Two-sided bounds on the ionization energies of arsine

Arsine, AsH₃, has three equal bonds from As, spaced evenly about the z axis at the polar angle ∠HAsz, one of them in the yz plane. It has As–H = 1.53 Å and ∠HAsz = 56°. Ĥ is the Coulomb Hamiltonian of 8 electrons (28 more are frozen) in 7 orbitals: 7a₁² 5e⁴ 8a₁² of Hartree–Fock (RHF) in cc-pVDZ, and the 3 virtual combinations closest to the STO-3G space. Its rounded integrals define a finite-basis problem, not the continuum one. Energies are in eV, with totals counted from E(RHF) = −2235.898 Eh. The Fock levels are 7a₁ −22.56 (68% on As), 5e −13.36 (57% on H), 8a₁ −10.37 (84% on As), 6e 8.81 (57% on As) and 9a₁ 12.97 (52% on H). Percentages are uncertified weights of orbitals on sets of like atoms and, below, of vectors in excitations i → a of the RHF determinant (only the largest are listed).

ψ is the lowest of 260 ¹A′ states (in Cs). Bound the vertical ionization energies I₁ ≤ I₂ ≤ …, counted within each symmetry, to ²A′ and ²A″ states of AsH₃⁺ in the same orbitals, with trial spaces of up to n + 1 holes and n particles (1h, 2h1p, …) and sharp floors under higher levels. Bounds are rounded outwards. Widths are taken from the printed bounds; other table entries, intermediate steps and diagnostics use unrounded values.

As exceptions, the intervals for I + ε and comparisons between bounds come from the printed numbers. In the tables, the Ritz value θ₁ is an upper bound, and so is rounded up.

A converged Temple bound fixes ψ's energy at −1.3401. Counted from there, Ritz values θ_j are upper bounds on I_j. Let W be the Gram matrix of their residuals, with W₁₁ = σ₁². Let β_m be level m + 1, rounded down after an untimed diagonalization and proved by a Cholesky factorization, so that I_(m+1) ≥ β_m. If θ_m < β_m, the eigenvalues of the m×m matrix θ_j δ_jk − W_jk/√((β_m − θ_j)(β_m − θ_k)) are lower bounds on I₁ to I_m (Lehmann; Temple for m = 1).

²A′ has 404 states, beginning with 94% 8a₁ hole, 92% 5e hole, 46% 5e 8a₁ → 6e and 69% 8a₁² → 6e, and β₁ = 12.96, β₂ = 19.41 and β₃ = 20.76. The bare 8a₁ hole has θ = 10.368 + 1.340, and 30% of its variance is from 2h1p terms; its largest part is 26% 5e² 8a₁ → 6e². At 3h2p, θ₁ = 10.035, θ₂ = 13.030, W₁₁ = 3.248, W₂₂ = 3.013 and |W₁₂| = 0. Temple gives I₁ ≥ 10.035 − 3.248/(12.96 − 10.035) ≈ 8.92. For m = 2 the diagonal is 10.035 − 3.248/9.375 = 9.69 and 13.030 − 3.013/6.380 = 12.56, so I₁ ≥ 9.68 and I₂ ≥ 12.55.
space | size | ms | θ₁ | σ₁ | I₁ ≥ (m = 1) | I₁ ≥ (m = 2) | I₁ ≥ (m = 3) | I₂ without β₁
1h | 3 | 1 | 11.71 | 7.02 | −27.63 | 5.24 | – | [5.31, 14.71]
2h1p | 29 | 0.9 | 11.01 | 5.67 | −5.49 | 7.17 | −162 | [8.65, 13.88]
3h2p | 127 | 2 | 10.04 | 1.80 | 8.92 | 9.68 | 3.07 | [12.55, 13.04]
4h3p | 277 | 6 | 10.00 | 1.11 | 9.58 | 9.86 | 9.88 | [12.86, 12.99]
5h4p | 375 | 11 | 9.9763 | 0.201 | 9.9626 | 9.9719 | 9.9724 | [12.9637, 12.9685]
6h5p | 401 | 13 | 9.9759 | 0.0866 | 9.9733 | 9.9750 | 9.9751 | [12.9675, 12.9680]
At 1h, m = 2 is 6.1 times as tight as Temple. At 3h2p, m = 3 is 6.2 times looser than Temple.

²A″ has 380 states, beginning with 92% 5e hole, 69% 8a₁² → 6e, 75% 5e 8a₁ → 6e and 58% 5e 8a₁ → 6e, and β₁ = 20.76, β₂ = 22.34 and β₃ = 22.69. The bare 5e hole has θ = 13.363 + 1.340, and 34% of its variance is from 2h1p terms; its largest part is 14% 5e³ → 6e². At 2h1p, Temple gives I₁ ≥ 13.880 − 5.375²/(20.76 − 13.880) ≈ 9.68.
space | size | ms | θ₁ | σ₁ | I₁ ≥ (m = 1) | I₁ ≥ (m = 2) | I₁ ≥ (m = 3)
1h | 1 | 0.6 | 14.71 | 6.67 | 7.35 | – | –
2h1p | 23 | 0.8 | 13.88 | 5.38 | 9.68 | −1583 | –
3h2p | 117 | 2 | 13.04 | 1.74 | 12.64 | 1.55 | –
4h3p | 263 | 4 | 12.983 | 0.947 | 12.867 | 12.885 | 12.889
5h4p | 357 | 8 | 12.9685 | 0.190 | 12.9637 | 12.9645 | 12.9646
6h5p | 379 | 8 | 12.9680 | 0.0573 | 12.9675 | 12.9676 | 12.9676
At 2h1p, m = 2 is 380 times looser than Temple.

The best bounds, including those from β, compare with Koopmans' theorem (ε is the Fock level, as rounded) as follows, for the distinct tabulated levels enclosed to within 2 eV:
state | largest part | I | width/I | Koopmans' −ε | I + ε
1 ²A′ | 94% 8a₁ hole | [9.9751, 9.9759] | 0.0080% | 10.37 | [−0.3949, −0.3941]
2 ²A′ | 92% 5e hole | [12.9675, 12.9680] | 0.0039% | 13.36 | [−0.3925, −0.3920]